Bound states of a waveguide link with two leads

· · ↑
← A B
· C D

The lettered columns are 3 and 3 wide, and the rows, from the top, 2 and 3 high. Each arrow continues its row or column to infinity. With hard walls, bound the eigenvalues λₙ of −∇² below the continuum.

Bounds are rounded outwards (lower ones down, upper ones up). Gaps and binding energies come from the printed numbers.

The leads are 2 and 3 wide, so the continuum's edge is π²/9 = 1.096623. Cutting off the leads and separating these pieces, with Neumann conditions on all sides that aren't entirely wall, can only lower any level that lies below the edge:

piece | size | hard on | levels/π²
AC | 3×5 | bottom, top | 0 + (1/5)² = 1/25; too high: (1/3)² + (1/5)² = 34/225
BD | 3×5 | right, bottom | (1/6)² + (1/10)² = 17/450; too high: (1/6)² + (3/10)² = 53/450

With two values below 1/9, at most two levels lie there. Hard walls around ABCD (6×5, with 61/900) prove at least one.

Cut each lead off. A hard wall at the cut raises the levels. A Robin wall with the coefficient κ = √(t − ε), where t is that lead's threshold, can only lower any level that lies below the energy ε. With ε at the edge, finite elements (Lehmann–Goerisch from below, Ritz from above) bracket the count:

lead kept, in widths | Robin levels ≥ | hard levels ≤ | count | time
0 | 0.5630, 1.221 | 0.6690, 1.492 | 1 | 0.2 s
1/2 | 0.6088, 1.179 | 0.6196, 1.347 | 1 | 0.2 s
3/2 | 0.6138, 1.134 | 0.6141, 1.226 | 1 | 0.2 s

Putting ε at the level gives the lower bound below, and trial tails that decay at the rate κ give the upper one. Binding is the edge minus the upper bound.

n | widest lead's κ | lower | upper | binding/edge | gap/binding
1 | 0.6946 | 0.613939 | 0.613943 | 44.0% | 0.00083%

So exactly one level lies below the edge. The maps give the trial probabilities in percent (uncertified).

n = 1, with 2% in the leads:
16 22
29 31